When does a Dirac level dive? Critical couplings of the softened Coulomb field tanh(3r)/r in two dimensions

In the continuum in two dimensions (ħ = c = 1, unit mass), the radial Dirac equations are G′ + κG/r = (1 + E − V)F and F′ − κF/r = (1 − E + V)G. Here V = −ζf, with f = tanh(3r)/r. For κ = −1/2, 1/2 and −3/2, bound the ζ at which the lowest level reaches the lower continuum, E = −1. Errors are relative to that ζ.

Bounds are rounded outwards (lower ones down, upper ones up). Errors come from the printed numbers.

At E = −1, eliminating F leaves the form ∫[(G′ + κG/r)²/(ζf) + (2 − ζf)G²] dr, which is positive until the level dives. Completing the square with any y(r) gives ζ ≥ inf L, where L = (2 + y′ − 2κy/r)/((1 + y²)f). Setting the form to zero for a trial G, with averages in G², gives ζ ≤ (1 + √(1 + PK))/P, with P = ⟨f⟩ and K = ⟨(G′/G + κ/r)²/f⟩. From a simple start, and with coefficients from convex optimization, each step adds the term that does best and can be rounded and proved in interval arithmetic, with near ties going to the shorter formula. A few of the others, picked by rank, are compared with it, using unrounded and uncertified optima. The tables give L at a few radii, the lower bound's error, and the time to round and prove it. Errors are measured from the middle of a validated node count's interval.

Take κ = −1/2.
1. With y = 0.5, L = (2 + 0.5/r)/(1.25f) ≥ 1.22, tightest at r ≈ 0.33.
2. Adding r/√(1 + r²) removes 97% of the error. That gain would be 98% as large with r/(2 + r) and 41% with r/(0.2 + r). With y = 0.003 + 1.5r/√(1 + r²), y′ + y/r = 0.003/r + 1.5(2 + r²)/(1 + r²)^(3/2) and L ≥ 1.676, tightest at r ≈ 0.15 and 0.68.
3. Adding ln(1 + r) removes 49% of the error. That gain would be 95% as large with e^(−0.5r) and 8.1% with 1/(0.2 + r). The constant drops out. With y = 0.9r/√(1 + r²) + 0.703 ln(1 + r), y′ + y/r = 0.9(2 + r²)/(1 + r²)^(3/2) + 0.703(ln(1 + r)/r + 1/(1 + r)) and L ≥ 1.6826, tightest at r ≈ 0.37 and 0.81.
4. Adding r/(0.04 + r²) removes 58% of the error. That gain would be 91% as large with r/√(0.01 + r²) and 23% with r/(0.02 + r). With y = 0.8r/√(1 + r²) + 0.8193 ln(1 + r) − 0.0025r/(0.04 + r²), y′ + y/r = 0.8(2 + r²)/(1 + r²)^(3/2) + 0.8193(ln(1 + r)/r + 1/(1 + r)) − 0.125/(1 + 25r²)² and L ≥ 1.6866, tightest at r ≈ 0.25 and 0.98.
A node count gives 1.68947 < ζ < 1.68948.
step | L(0.04) | L(0.18) | L(0.41) | L(0.81) | L(2) | error | time
1 | 3.89 | 1.40 | 1.25 | 1.72 | 3.60 | 28% | 10 ms
2 | 1.691 | 1.676 | 1.680 | 1.680 | 1.999 | 0.80% | 80 ms
3 | 1.7221 | 1.6918 | 1.6827 | 1.6830 | 1.7796 | 0.41% | 80 ms
4 | 1.6927 | 1.6868 | 1.6883 | 1.6879 | 1.7483 | 0.17% | 0.2 s
G = √r e^(−1.8r) has P ≈ 1.88103 and K = ⟨1.8²/f⟩ ≈ 2.07355, so ζ ≤ 1.709 (1.2%).

Take κ = 1/2.
1. With y = −0.5, L = (2 + 0.5/r)/(1.25f) ≥ 1.22, tightest at r ≈ 0.33.
2. Adding 1/√r removes 94% of the error. That gain would be 94% as large with r/(0.2 + r). With y = 1.5 − 1.237/√r, y′ − y/r = −1.5/r + 1.8555/r^(3/2) and L ≥ 2.179, tightest at r ≈ 0.20 and 0.75.
3. Adding e^(−20r) removes 42% of the error. That gain would be 78% as large with r e^(−r). With y = 1.5 − 1.25/√r − 2.4e^(−20r), y′ − y/r = −1.5/r + 1.875/r^(3/2) + (2.4/r + 48)e^(−20r) and L ≥ 2.205, tightest at r ≈ 0.092, 0.25 and 0.72.
A node count gives 2.24095 < ζ < 2.24096.
step | L(0.05) | L(0.19) | L(0.43) | L(0.86) | L(2) | error | time
1 | 3.22 | 1.37 | 1.27 | 1.80 | 3.60 | 46% | 10 ms
2 | 2.685 | 2.182 | 2.218 | 2.186 | 2.741 | 2.8% | 70 ms
3 | 2.284 | 2.210 | 2.221 | 2.216 | 2.773 | 1.6% | 0.1 s
G = r^(3/2) e^(−2.8r) has P ≈ 1.53327 and K = ⟨(2/r − 2.8)²/f⟩ ≈ 3.29528, so ζ ≤ 2.257 (0.72%). G = r³ e^(−8.4√r) has P ≈ 1.50915 and K = ⟨(3.5/r − 4.2/√r)²/f⟩ ≈ 3.12411, so ζ ≤ 2.2467 (0.26%).

Take κ = −3/2.
1. With y = 0.7, L = (2 + 2.1/r)/(1.49f) ≥ 2.29, tightest at r ≈ 0.49.
2. Adding r/√(1 + r²) removes 97% of the error. That gain would be 99.8% as large with e^(−r). With y = 0.009 + 1.483r/√(1 + r²), y′ + 3y/r = 0.027/r + 1.483(4 + 3r²)/(1 + r²)^(3/2) and L ≥ 2.695, tightest at r ≈ 0.27 and 0.79.
3. Adding r/(2 + r) removes 50% of the error. That gain would be 92% as large with ln(1 + r). The constant drops out. With y = 0.9r/√(1 + r²) + 1.372r/(2 + r), y′ + 3y/r = 0.9(4 + 3r²)/(1 + r²)^(3/2) + 1.372(8 + 3r)/(2 + r)² and L ≥ 2.7011, tightest at r ≈ 0.32 and 1.1.
A node count gives 2.70730 < ζ < 2.70731.
step | L(0.1) | L(0.32) | L(0.55) | L(0.94) | L(2) | error | time
1 | 5.30 | 2.47 | 2.31 | 2.69 | 4.09 | 15% | 10 ms
2 | 2.733 | 2.696 | 2.699 | 2.699 | 2.972 | 0.45% | 60 ms
3 | 2.7340 | 2.7014 | 2.7077 | 2.7027 | 2.7853 | 0.23% | 80 ms
G = r^(3/2) e^(−3.1r) has P ≈ 1.64097 and K = ⟨3.1²/f⟩ ≈ 6.69921, so ζ ≤ 2.720 (0.47%). G = r³ e^(−8.9√r) has P ≈ 1.63047 and K = ⟨(1.5/r − 4.45/√r)²/f⟩ ≈ 6.57006, so ζ ≤ 2.7123 (0.18%).

The local and trial bounds alone prove that κ = −1/2 dives before κ = 1/2, and prove that κ = 1/2 dives before κ = −3/2.